Barta's bound for the Heisenberg model on a 10-site fragment of the honeycomb lattice

For 10 spins 1/2, H = Σ Sᵢ·Sⱼ over 10 bonds: 1–4, 2–3, 2–5, 3–6, 4–5, 4–8, 5–9, 6–7, 6–10, 9–10. Bound the lowest energy E with total Sᶻ = 1, and the step from E to the lowest energy with Sᶻ = 2.

Bounds are rounded outwards (lower ones down, upper ones up) unless marked “about”. Errors and the step's range come from the printed bounds.

Rotating the sublattice {2,4,6,9} by π about z (Marshall) makes every exchange element −1/2, so E ≥ min Hψ/ψ for any ψ > 0 on the 210 configurations with 4 spins down. By Lieb–Mattis the ground state has spin (6 − 4)/2 = 1, so E is its energy. If a counts antiparallel bonds, ψ = 1 has Hψ/ψ = 2.5 − a. As a is at most 10 and averages 10×2×4×6/(10×9) = 16/3, −7.5 ≤ E ≤ −2.833.

Take ψ = tᵃ with t = 1.37. Exchanging an antiparallel bond's spins adds −½t^(the change in a) to the diagonal energy. The worst configuration at each a:
a | configurations | down spins of the worst | Hψ/ψ
10 | 1 | {2,4,6,9} | −2.5 − ½(5t⁻² + 4t⁻³ + t⁻⁴) ≥ −4.752
8 | 13 | {3,4,6,9} | −1.5 − ½(t² + 1 + 2t⁻¹ + 4t⁻²) ≥ −4.734
7 | 32 | {3,4,5,6} | −1 − ½(2t + 4 + t⁻¹) ≥ −4.735
6 | 48 | {3,4,6,10} | −0.5 − ½(3t² + 1 + 2t⁻²) ≥ −4.349
5 | 56 | {2,4,5,7} | −½(t³ + 2t² + 2) ≥ −4.163
4 | 39 | {2,5,7,9} | 0.5 − ½(t⁴ + 3t²) ≥ −4.077
3 | 16 | {2,3,5,9} | 1 − ½(t⁴ + t³ + t²) ≥ −2.986
2 | 5 | {1,4,7,8} | 1.5 − ½(t⁴ + t²) ≥ −1.200
So E ≥ −4.752. Raising t worsens the row a = 7, and lowering it a = 10. Numerically, those values of a hold 22% and 28% of the true state's weight.

For comparison, H is the sum of the stars of 2 and 3 bonds around {2,4,6,9}, with the minima −(2 + 2)/4 and −(3 + 2)/4, so E ≥ −2×1 − 2×1.25 = −4.5.

The eigenvector certifies −4.18053 ≤ E ≤ −4.18052. Barta's and Rayleigh's bounds, each optimized, with parameters counted after symmetry and errors relative to that upper end:
  tᵃ (1 parameter): −4.738 (13%) and −3.908 (6.5%)
  a factor per bond and site (12 parameters): −4.344 (3.9%) and −4.079 (2.4%)
  + pairs at distance 2 (20 parameters): −4.287 (2.5%) and −4.168 (0.30%)
  + all pairs (24 parameters): −4.265 (2.0%) and −4.170 (0.25%)
Rayleigh's best t is about 1.663, and at its unrounded value Barta's bound is about −7.5.

With 3 spins down, such functions give [−3.389, −3.339]. So by them alone the step lies between −3.389 + 4.17 = 0.781 and −3.339 + 4.265 = 0.926. That sector's eigenvector certifies [−3.34014, −3.34013], and the two eigenvectors narrow the difference to [0.84038, 0.8404].